Two-mode Rabi model with a cross-Kerr term: fourth level of a sector

A doublet (σz = ±1, σ₊ = σ₋† = |↑⟩⟨↓|) couples to untruncated oscillators a and b. In units of a's quantum,
H = a†a + 2b†b + σz + 0.05a†a b†b + 0.4(ab + a†b†)(σ₊ + σ₋).
Enclose the fourth-lowest eigenvalue E among the states that H connects to |0,0,↓⟩ (no quanta in a, none in b).

Bounds are rounded outwards (lower ones down, upper ones up). Gaps and percentage errors come from the printed numbers.

abσ₊ annihilates |0,0,↓⟩, and a†b†σ₊ and a†b†σ₋ alternately generate |0,0,↓⟩, |1,1,↑⟩, |2,2,↓⟩, |3,3,↑⟩, |4,4,↓⟩, …. In this chain d(n) = ⟨n|H|n⟩ and β(n) = ⟨n−1|H|n⟩², counting sites from 0.
|2j,2j,↓⟩: d(2j) = 2j + 2(2j) − 1 + 0.05(2j)² = 0.2j² + 6j − 1, β(2j) = 0.16(2j)².
|2j+1,2j+1,↑⟩: d(2j+1) = (2j+1) + 2(2j+1) + 1 + 0.05(2j+1)² = 0.2j² + 6.2j + 4.05, β(2j+1) = 0.16(2j+1)².
Thus d = −1, 4.05, 5.2, 10.45, 11.8, 17.25, 18.8, 24.45, … and β = 0, 0.16, 0.64, 1.44, 2.56, 4, 5.76, 7.84, ….

For any weight q > 0, a link can lower the energy by at most qψ(n)² + (β/q)ψ(n−1)², by a completed square. So H ≥ diag R, with R(n) = d(n) − q(n) − β(n+1)/q(n+1) and q(0) = 0. For the tail, q(2j) = 0.32(2j) and q(2j+1) = 0.8(2j+1) give
R(2j) = 0.2j² + 6j − 1 − 0.32(2j) − 0.2(2j+1) = 0.2j² + 4.96j − 1.2,
R(2j+1) = 0.2j² + 6.2j + 4.05 − 0.8(2j+1) − 0.5(2j+2) = 0.2j² + 3.6j + 2.25.
Beyond site 8, R(n) ≥ R(9) = 19.85 ≥ x = 9.407, so there the pivots of H − x, eliminated inwards by p(n) = d(n) − x − β(n+1)/p(n+1), are at least q(n). From q(9) = 7.2, rounding down:
p(8): 16.793 − 12.96/7.2 → 14.993
p(7): 15.043 − 10.24/14.993 → 14.36
p(6): 9.393 − 7.84/14.36 → 8.847
p(5): 7.843 − 5.76/8.847 → 7.191
p(4): 2.393 − 4/7.191 → 1.836
p(3): 1.043 − 2.56/1.836 → −0.352
p(2): −4.207 + 1.44/0.352 → −0.117
p(1): −5.357 + 0.64/0.117 → 0.113
p(0): −10.407 − 0.16/0.113 → −11.823
With three negative pivots, Sylvester's law of inertia allows at most three levels below x, so E ≥ 9.407.

Cutting the chain after site 8 can only raise each level (Ritz). At x = 9.409, rounding up:
p(8): 16.791 → 16.791
p(7): 15.041 − 10.24/16.791 → 14.432
p(6): 9.391 − 7.84/14.432 → 8.848
p(5): 7.841 − 5.76/8.848 → 7.191
p(4): 2.391 − 4/7.191 → 1.835
p(3): 1.041 − 2.56/1.835 → −0.354
p(2): −4.209 + 1.44/0.354 → −0.141
p(1): −5.359 + 0.64/0.141 → −0.819
p(0): −10.409 + 0.16/0.819 → −10.213
Four are negative, so E < 9.409.

Likewise, with more digits and enough sites to converge, for levels 1 to 5:
level | uncoupled | lower | upper
1 | −1 | −1.0322 | −1.0321
2 | 4.05 | 3.6152 | 3.6153
3 | 5.2 | 5.3804 | 5.3805
4 | 10.45 | 9.4078 | 9.4079
5 | 11.8 | 12.3202 | 12.3203
Levels 2 and 3 stay at least 1.76 apart.

Levels 3 to 5 have the mean spacing D ≈ 3.47. Each row is a separate certificate, whose pivots keep more digits than the worked ones.
last site kept | lower (pivots) | upper (chain cut there) | gap/D | time
3 | 8.85 | 10.72 | 0.54 | 4 ms
4 | 9.21 | 9.62 | 0.12 | 4 ms
5 | 9.29 | 9.43 | 0.040 | 5 ms
7 | 9.40746 | 9.40790 | 1.3e-4 | 5 ms
8 | 9.4078420 | 9.4078483 | 1.8e-6 | 5 ms
10 | 9.4078463911 | 9.4078463969 | 1.7e-9 | 5 ms

The uncertified eigenvector's largest weights are 52.3% on |3,3,↑⟩, 39.7% on |4,4,↓⟩ and 4.5% on |2,2,↓⟩, with ⟨a†a⟩ ≈ 3.42, ⟨b†b⟩ ≈ 3.42 and ⟨σz⟩ ≈ 0.110. Second-order perturbation theory about site 3 gives 10.45 + 1.44/5.25 − 2.56/1.35 ≈ 8.828, which is too low by 17% of D.